The monomer–dimer gas on a two-dimensional net with coordination 3, 4 and 5

The infinite net has sites A to E in each cell (r₁,r₂). The bonds are A–B, A–B(1,0), A–E(0,−1), B–C, B–C(−1,0), B–D, C–D, C–D(1,0), C–E, D–E, D–E(−1,0) and their translates, where a bare letter means cell 0. Dimers cover bonds, no two sharing a site, with activity z = 1. Bound the pressure p = lim (ln Z)/N per site.

Bounds are rounded outwards (lower ones down, upper ones up). Gaps and percentages come from the printed numbers.

By Heilmann–Lieb the matching polynomial's roots are real, with squares x ≤ 4(5 − 1) = 16. So p is the mean of g(x) = ½ ln(1 + x), whose derivatives alternate in sign. By Godsil, ⟨xᵏ⟩ counts closed walks of length 2k on the tree of self-avoiding paths.

From A, the paths of 1, 2, … steps number 3, 11, 40, 134, 386, and the closed walks of 2, 4, … steps 3, 3² + 2×4 + 3 = 20, 3³ + 2×3×11 + 2×4² + 3² + 40 = 174, then 1722 and 18268.
From B, the paths of 1, 2, … steps number 5, 16, 54, 160, 490, and the closed walks of 2, 4, … steps 5, 5² + 2×2 + 3×4 = 41, 5³ + 2×5×16 + 2×2² + 3×4² + 54 = 395, then 4111 and 44689.
From C, the paths of 1, 2, … steps number 5, 19, 54, 162, 490, and the closed walks of 2, 4, … steps 5, 5² + 4×4 + 3 = 44, 5³ + 2×5×19 + 4×4² + 3² + 54 = 442, then 4706 and 51792.
From D, the paths of 1, 2, … steps number 5, 18, 54, 164, 488, and the closed walks of 2, 4, … steps 5, 5² + 3×4 + 2×3 = 43, 5³ + 2×5×18 + 3×4² + 2×3² + 54 = 425, then 4479 and 48979.
From E, the paths of 1, 2, … steps number 4, 14, 50, 150, 454, and the closed walks of 2, 4, … steps 4, 4² + 2 + 3×4 = 30, 4³ + 2×4×14 + 2² + 3×4² + 50 = 278, then 2840 and 30574.
With four rings of 3 bonds per cell, the mean first departs from that on the tree of all non-reversing paths at k = 3: 1738/5 − 6×4/5 = 1714/5.

For k = 0, 1, …, the moments mₖ = ⟨xᵏ⟩ begin 1, 22/5, 178/5, 1714/5, 17858/5, 194302/5, 2171866/5, 24725478/5. The means of (16 − x)xᵏ begin 58/5, 174/5, 1134/5, 9566/5, 91426/5, 936966/5.

A Gauss, Radau or Lobatto rule replaces the spectrum by a few weighted nodes with the same moments up to order K, fixing none, one or both ends of x's range as nodes. The others are the roots of a polynomial that is orthogonal under the weight which vanishes at those ends. The rule integrates a Hermite interpolant of g, whose remainder has one sign, so rules with a node at 0 give lower bounds and the others upper bounds.
K = 1: Lobatto gives (29/40) g(0) + (11/40) g(16), so p ≥ 0.389.
   Gauss gives g(22/5), so p ≤ 0.844.
K = 2: Radau gives (203/445) g(0) + (242/445) g(89/11), so p ≥ 0.600.
   Radau gives (58/65) g(3) + (7/65) g(16) ≈ 0.619 + 0.153, so p ≤ 0.772.
K = 3: Lobatto gives (493/1260) g(0) + 0.5631 g(189/29) + (251/5500) g(16) ≈ 0 + 0.5679 + 0.0646, so p ≥ 0.632.
   Gauss, from the roots of 203x² − 2327x + 3012, gives 0.65687 g(1.4874) + 0.3431 g(9.976) ≈ 0.2993 + 0.4110, so p ≤ 0.711.
K = 4: Radau, from the roots of 753x² − 10973x + 30116, gives 0.2869 g(0) + 0.46644 g(3.668) + 0.24661 g(10.90) ≈ 0 + 0.359 + 0.305, so p ≥ 0.664.
   Radau, from the roots of 4437x² − 44689x + 47316, gives 0.6001 g(1.202) + 0.3814 g(8.870) + 0.01846 g(16) ≈ 0.237 + 0.437 + 0.026, so p ≤ 0.700.
K = 5: Lobatto, from the roots of 47316x² − 632535x + 1521091, gives 0.26148 g(0) + 0.45075 g(3.144) + 0.28075 g(10.22) + 0.0070174 g(16) ≈ 0 + 0.320 + 0.339 + 0.010, so p ≥ 0.669.
   Gauss, from the roots of 43208x³ − 762577x² + 3251917x − 1972396, gives 0.4708 g(0.7246) + 0.3361 g(5.528) + 0.1931 g(11.40) ≈ 0.1283 + 0.3153 + 0.2431, so p ≤ 0.687.
K = 6: Radau, from the roots of 493099x³ − 10287695x² + 60208825x − 85901071, gives 0.21175 g(0) + 0.38268 g(2.1113) + 0.24810 g(7.053) + 0.15747 g(11.70) ≈ 0 + 0.21718 + 0.25877 + 0.20011, so p ≥ 0.6760.
   Radau, from the roots of 7954633x³ − 131051621x² + 504614335x − 263523713, gives 0.43685 g(0.61756) + 0.33891 g(4.8922) + 0.22158 g(10.97) + 0.0026581 g(16) ≈ 0.1050 + 0.3006 + 0.2750 + 0.0038, so p ≤ 0.6844.

Gaps are relative to the last row's midpoint, p ≈ 0.680, and some odd K are skipped.
K | p ≥ | p ≤ | gap/p
6 | 0.6760 | 0.6844 | 1.2%
7 | 0.6771 | 0.6814 | 0.63%
8 | 0.6786 | 0.6809 | 0.34%
10 | 0.67935 | 0.67994 | 0.087%
12 | 0.67953 | 0.67971 | 0.026%
14 | 0.679588 | 0.679635 | 0.0069%
These rules and 14 exact moments took 2 s. The Mayer series begins 11/5 − 89/10 + 857/15 − 8929/20 ≈ −396.0, with growing terms. At K = 8, knowing only x ≤ 32 gives p ≤ 0.6812, and having no ceiling p ≤ 0.6814, which multiply the gap by 1.1 and 1.2.

The covered share of the sites is ρ = ⟨zx/(1 + zx)⟩. Its derivatives in x alternate too, and the rules without the top node are Padé approximants. These are the first few.
ρ ≤ 22z/(5 + 22z) ≤ 0.8149
ρ ≥ 242z/(55 + 445z) = 0.4840
ρ ≤ (4466z + 15060z²)/(1015 + 11635z + 15060z²) ≤ 0.7047
ρ ≥ (16566z + 107372z²)/(3765 + 54865z + 150580z²) ≥ 0.5924
ρ ≤ (950576z + 9085670z² + 9861980z³)/(216040 + 3812885z + 16259585z² + 9861980z³) ≤ 0.6600
K = 14 gives 0.63604 ≤ ρ ≤ 0.63643. The Bethe approximation, which ignores rings, gives p ≈ 0.6818, and that lies 0.32% of p above the upper bound.